A triangle in the magnetic field B = 1

The vertices are (0, 0), (6, 1) and (0, 6). Bound the lowest eigenvalue λ₁ of the continuum (−i∇ − A)², with curl A = B and hard walls.

Bounds, including that on |A|, are rounded outwards (lower ones down, upper ones up). Percentages come from the printed bounds.

The flux is 1×18/2π = 2.86 quanta. Take A = B(−0.1x − 0.5y + 1.3, 0.5x + 0.1y − 1.3).

corner | A/B | squared
(0, 0) | (1.3, −1.3) | 3.38
(6, 1) | (0.2, 1.8) | 3.28
(0, 6) | (−1.7, −0.7) | 3.38

So |A| ≤ 1.84B, and by the triangle inequality no √λₙ moves faster than 1.84 per unit of B. If the bound so carried for level n exceeds Ritz value n − 1, Lehmann–Goerisch restores tight lower bounds below n. Each step thus spends at least one level. At B = 0, where Lehmann–Goerisch starts the chain from Liu's bound on a higher level, 1.3161 ≤ λ₁ ≤ 1.3162. Each row carries one bound to the next field, checks it against the Ritz value below it, and encloses λ₁ there.

at the old B | new B | carried bound | Ritz | λ₁
λ₂₄ ≥ 21.11 | 0.01 | (√21.11 − 0.0184)² ≥ 20.94 | λ₂₃ ≤ 20.26 | 1.316 to 1.317
λ₂₂ ≥ 19.63 | 0.02 | (√19.63 − 0.0184)² ≥ 19.46 | λ₂₁ ≤ 18.88 | 1.316 to 1.317
λ₂₁ ≥ 18.62 | 0.03 | (√18.62 − 0.0184)² ≥ 18.46 | λ₂₀ ≤ 18.12 | 1.316 to 1.317
λ₁₉ ≥ 17.72 | 0.12 | (√17.72 − 0.1656)² ≥ 16.35 | λ₁₈ ≤ 16.11 | 1.319 to 1.320
λ₁₈ ≥ 15.95 | 0.15 | (√15.95 − 0.0552)² ≥ 15.51 | λ₁₇ ≤ 15.35 | 1.321 to 1.322
λ₁₇ ≥ 15.24 | 0.17 | (√15.24 − 0.0368)² ≥ 14.95 | λ₁₆ ≤ 14.71 | 1.323 to 1.324
λ₁₆ ≥ 14.61 | 0.2 | (√14.61 − 0.0552)² ≥ 14.19 | λ₁₅ ≤ 14.04 | 1.325 to 1.326
λ₁₄ ≥ 13.74 | 0.3 | (√13.74 − 0.184)² ≥ 12.40 | λ₁₃ ≤ 12.31 | 1.337 to 1.338
λ₁₃ ≥ 12.22 | 0.37 | (√12.22 − 0.1288)² ≥ 11.33 | λ₁₂ ≤ 11.25 | 1.348 to 1.349
λ₁₂ ≥ 11.19 | 0.41 | (√11.19 − 0.0736)² ≥ 10.70 | λ₁₁ ≤ 10.63 | 1.356 to 1.357
λ₁₁ ≥ 10.58 | 0.44 | (√10.58 − 0.0552)² ≥ 10.22 | λ₁₀ ≤ 10.14 | 1.362 to 1.363
λ₁₀ ≥ 10.10 | 0.53 | (√10.10 − 0.1656)² ≥ 9.074 | λ₉ ≤ 8.946 | 1.382 to 1.383
λ₉ ≥ 8.934 | 0.62 | (√8.934 − 0.1656)² ≥ 7.971 | λ₈ ≤ 7.927 | 1.407 to 1.408
λ₈ ≥ 7.912 | 0.65 | (√7.912 − 0.0552)² ≥ 7.604 | λ₇ ≤ 7.536 | 1.416 to 1.417
λ₇ ≥ 7.528 | 0.76 | (√7.528 − 0.2024)² ≥ 6.458 | λ₆ ≤ 6.376 | 1.452 to 1.453
λ₆ ≥ 6.372 | 0.88 | (√6.372 − 0.2208)² ≥ 5.306 | λ₅ ≤ 5.280 | 1.497 to 1.498
λ₅ ≥ 5.277 | 0.93 | (√5.277 − 0.092)² ≥ 4.862 | λ₄ ≤ 4.766 | 1.518 to 1.519
λ₄ ≥ 4.764 | 1 | (√4.764 − 0.1288)² ≥ 4.218 | λ₃ ≤ 3.560 | 1.54896 to 1.54897

After 18 steps with 611 quintic functions (6.7 s), 1.54896 ≤ λ₁ ≤ 1.54897, a width of 0.0043% of the magnetic shift, which is about 1.54897 − 1.3161 = 0.23287. Also 2.536 ≤ λ₂ ≤ 2.537 and 3.559 ≤ λ₃ ≤ 3.560. The Landau bound λ₁ ≥ B reaches 65% of λ₁, and the diamagnetic bound, which is the field-free 1.3161, reaches 85%. Uncertified, the field-free state has the position covariance C ≈ [0.567, −0.104; −0.104, 0.524], so its shift B² det C/tr C ≈ 0.262 in the best linear gauge is 1.13 times the true one.